Frustrating spins 1/2 on a 9-site fragment of the body-centred cubic lattice

All 9 sites have spin s = 1/2. H = Σ J Sᵢ·Sⱼ over 13 bonds:
J = 1 on 1–4, 2–4, 3–5, 3–6, 4–7, 5–8, 6–8
J = −1 on 2–5, 5–7, 6–9
J = x on 3–4, 4–8, 5–9
As x rises from 0, bound the first point x* at which the ground state's total spin changes.

Bounds are rounded outwards (lower ones down, upper ones up), and the intercepts and slopes of the states' lines are rounded up. Percentages come from the printed bounds.

Write H = A + xB. For x ≤ 0, Lieb–Mattis applies to the sublattices {1,2,5,6,7,9} and {3,4,8}, of spins 6×1/2 = 3 and 3×1/2 = 3/2, so S = 3/2. Let E be the lowest energy with S = 3/2, and F that of the other 4 sectors. Certified diagonalization (<0.1 s) gives, at x = 0:
S | multiplets | energy ≥ | slope ⟨B⟩ ≤
1/2 | 42 | −3.495 | 0.048
3/2 | 48 | −3.621 | 0.448
5/2 | 27 | −2.732 | 0.235
7/2 | 8 | −0.988 | 0.321
9/2 | 1 | 0.999 | 0.751

Split B into solvable pieces, with S(…) summing spins:
  S₄·S(3,8) ≥ −(1/2)×(1 + 1) = −1
  S₅·S₉ ≥ −(1/2)×(1/2 + 1) = −0.75
So B ≥ −1 − 0.75 = −1.75. By Weyl, F ≥ −3.495 − 1.75x while E's state at x = 0 gives E ≤ −3.62 + 0.448x, so x* ≥ 0.125/2.198 ≥ 0.0568.

E and F are concave, so they lie above their chords and below their states' lines ⟨A⟩ + x⟨B⟩. The spin holds while one of E's lines is under F's chords, and has changed once one of F's lines is under E's chords. A coarse scan first finds the spin changed at x = 0.5, so start there.
x = 0.5: E ≥ −3.459 with line −3.532 + 0.148x, and F ≥ −3.533 (S = 1/2) with line −3.43 − 0.203x.
  −3.62 + 0.448x minus F's chord is −0.125 at 0 and 0.137 at 0.5, so x* ≥ 0.5×0.125/0.262 ≥ 0.23.
  −3.43 − 0.203x minus E's chord is 0.191 at 0 and −0.0725 at 0.5, so x* ≤ 0.5×0.191/0.2635 ≤ 0.37.
x = 0.3: E ≥ −3.506 with line −3.598 + 0.31x, and F ≥ −3.503 (S = 1/2) with line −3.472 − 0.098x.
  [0, 0.3] is safe: at worst, at 0.3, −3.505 < −3.503.
  −3.598 + 0.31x minus F's chord is −0.002 at 0.3 and 0.09 at 0.5, so x* ≥ 0.3 + 0.2×0.002/0.092 ≥ 0.3043.
  −3.472 − 0.098x minus E's chord is 0.0046 at 0.3 and −0.062 at 0.5, so x* ≤ 0.3 + 0.2×0.0046/0.0666 ≤ 0.3139.
x = 0.32: E ≥ −3.4993 with line −3.5941 + 0.2967x, and F ≥ −3.5044 (S = 1/2) with line −3.4695 − 0.109x.
  −3.5941 + 0.2967x minus F's chord is −0.00209 at 0.3 and 0.005244 at 0.32, so x* ≥ 0.3 + 0.02×0.00209/0.007334 ≥ 0.3056.
  −3.4695 − 0.109x minus E's chord is 0.0038 at 0.3 and −0.00508 at 0.32, so x* ≤ 0.3 + 0.02×0.0038/0.00888 ≤ 0.3086.
x = 0.307: E ≥ −3.5032 with line −3.5967 + 0.305x, and F ≥ −3.5031 (S = 1/2) with line −3.4715 − 0.1024x.
  −3.5967 + 0.305x minus F's chord is −0.0022 at 0.3 and 0.000035 at 0.307, so x* ≥ 0.3 + 0.007×0.0022/0.002235 ≥ 0.3068.
  −3.4695 − 0.109x minus E's chord is 0.000237 at 0.307 and −0.00508 at 0.32, so x* ≤ 0.307 + 0.013×0.000237/0.005317 ≤ 0.3076.

So 0.3068 ≤ x* ≤ 0.3076. The width is 0.26% of the lower end, and Weyl's bound reached 19% of that end. To first order in x, S = 1/2 would cross at (−3.495 + 3.621)/(0.448 − 0.048) ≈ 0.315. Classical spins start to cant near 0.297. Further diagonalization finds a ground state with S = 1/2 at x = 0.309, 0.5 and 1; S = 3/2 at x = 1.5, 2, 3, 5 and 10.